Sharing the kinetic energy among the terms of the potential −0.25/r^(3/2) + 10 ln r + r² in two dimensions

In the continuum in two dimensions, H = −∇² + V(r) (ħ = 1, mass ½), with V(r) = −0.25/r^(3/2) + 10 ln r + r². Bound the lowest level E for |m| = 1, |m| = 2 and |m| = 4 by splitting H into three one-term problems. Errors, in brackets, are relative to the kinetic energy.

Bounds are rounded outwards (lower ones down, upper ones up), and the scaled levels ε are rounded down. Errors come from the printed numbers.

Give each term a share x of T = −∇². The lowest level of a sum is at least the sum of the lowest levels, which by scaling are 0.00390625ε/x³ for −0.25/r^(3/2), 10[ε − ½ ln(10/x)] for 10 ln r and √x ε for r². Each ε is the level for coefficients of unit size. It depends on λ, where the centrifugal term is (λ² − ¼)/r². For r², ε = 2 + 2λ. Validated node counts bound ε from below in the other cases. The best shares make ⟨T⟩ equal in the pieces' own ground states. Next, λ²/r² can have its own shares y, so that a piece's kinetic part is proportional to x(−d²/dr² − 1/(4r²)) + yλ²/r², and its own λ is λ√(y/x). The best y make the pieces agree on ⟨1/r²⟩ too. Moments are uncertified, as is a piece's slack, which is its energy in the true state minus its lowest level. Errors are measured from the middle of the true level's interval.

For |m| = 1, λ = 1, and the true level has 2.57096 < E < 2.57097, ⟨T⟩ ≈ 6.11 and ⟨1/r²⟩ ≈ 3.54. With ε = −0.0178006, 1.38618 and 4, equal shares give −0.002 − 3.144 + 2.309, or E ≥ −0.84 (56%), and ⟨T⟩ ≈ 0.0169, 15.0 and 3.46. Shares 0.0764, 0.8166 and 0.107 give −0.1559 + 1.3358 + 1.3084, or E ≥ 2.488 (1.4%), with ⟨T⟩ ≈ 6.12, 6.12 and 6.11, and ⟨1/r²⟩ ≈ 4.58, 3.55 and 3.06. With both kinds of share:
term | x | y | own λ | ε | level | ⟨1/r²⟩ | share of slack
−0.25/r^(3/2) | 0.024 | 0.104 | 2.0817 | −0.000511715 | −0.1446 | 3.58 | 21%
10 ln r | 0.826 | 0.8164 | 0.99417 | 1.38279 | 1.3592 | 3.54 | 12%
r² | 0.15 | 0.0796 | 0.72847 | 3.45693 | 1.3389 | 3.54 | 67%
This sums to E ≥ 2.553 (0.29%), so y removes 78% of the error. The radial function r exp(−½(r/b)²) has ⟨H⟩ ≈ 2/b² − 0.226601/b^(3/2) + 2.11392 + 10 ln b + 2b². At b = 0.575 that is 6.0491 − 0.5197 − 3.4199 + 0.6613, so E ≤ 2.78 (3.4%). The radial function r exp(−½(r/b)^1.5) has ⟨H⟩ ≈ 1.03864/b² − 0.15/b^(3/2) + 5.21177 + 10 ln b + 3.98784b². At b = 0.413 that is 6.08927 − 0.56515 − 3.63131 + 0.68020, so E ≤ 2.5731 (0.035%).

For |m| = 2, λ = 2, and the true level has 8.27314 < E < 8.27315, ⟨T⟩ ≈ 6.59 and ⟨1/r²⟩ ≈ 1.19. With ε = −0.000628446, 1.84437 and 6, equal shares give −0.00007 + 1.438 + 3.464, or E ≥ 4.90 (51%), and ⟨T⟩ ≈ 0.000597, 15.0 and 5.20. Shares 0.0325, 0.7595 and 0.208 give −0.0715 + 5.5553 + 2.7364, or E ≥ 8.220 (0.81%), with ⟨T⟩ ≈ 6.60, 6.58 and 6.58, and ⟨1/r²⟩ ≈ 1.41, 1.21 and 1.10. With both kinds of share:
term | x | y | own λ | ε | level | ⟨1/r²⟩
−0.25/r^(3/2) | 0.0082 | 0.0392 | 4.3729 | −0.00000949115 | −0.0672 | 1.19
10 ln r | 0.6918 | 0.7848 | 2.1302 | 1.89117 | 5.5565 | 1.19
r² | 0.3 | 0.176 | 1.5319 | 5.06376 | 2.7735 | 1.19
This sums to E ≥ 8.262 (0.17%), so y removes 79% of the error. The radial function r² exp(−½(r/b)^1.5) has ⟨H⟩ ≈ 1.379194/b² − 0.0833333/b^(3/2) + 8.37412 + 10 ln b + 6.68816b². At b = 0.457 that is 6.60379 − 0.26974 + 0.54340 + 1.39682, so E ≤ 8.2743 (0.018%).

For |m| = 4, λ = 4, and the true level has 16.13391 < E < 16.13392, ⟨T⟩ ≈ 8.17 and ⟨1/r²⟩ ≈ 0.424. With ε = −0.0000155487, 2.39627 and 10, equal shares give −2×10⁻⁶ + 6.957 + 5.774, or E ≥ 12.73 (42%), and ⟨T⟩ ≈ 0.0000148, 15.0 and 8.66. Shares 0.0122, 0.6128 and 0.375 give −0.0334 + 10.0012 + 6.1237, or E ≥ 16.091 (0.53%), with ⟨T⟩ ≈ 8.23, 8.16 and 8.16, and ⟨1/r²⟩ ≈ 0.473, 0.433 and 0.408. With both kinds of share:
term | x | y | own λ | ε | level | ⟨1/r²⟩
−0.25/r^(3/2) | 0.0025 | 0.0136 | 9.3295 | −0.00000012805 | −0.03201 | 0.425
10 ln r | 0.48 | 0.6384 | 4.6130 | 2.51856 | 10.00283 | 0.424
r² | 0.5175 | 0.348 | 3.2802 | 8.56031 | 6.15807 | 0.424
This sums to E ≥ 16.1288 (0.063%), so y removes 88% of the error. The radial function r⁴ exp(−½(r/b)^1.7) has ⟨H⟩ ≈ 3.071303/b² − 0.0610369/b^(3/2) + 9.90915 + 10 ln b + 8.17961b². At b = 0.613 that is 8.17338 − 0.12718 + 5.01525 + 3.07364, so E ≤ 16.1351 (0.015%).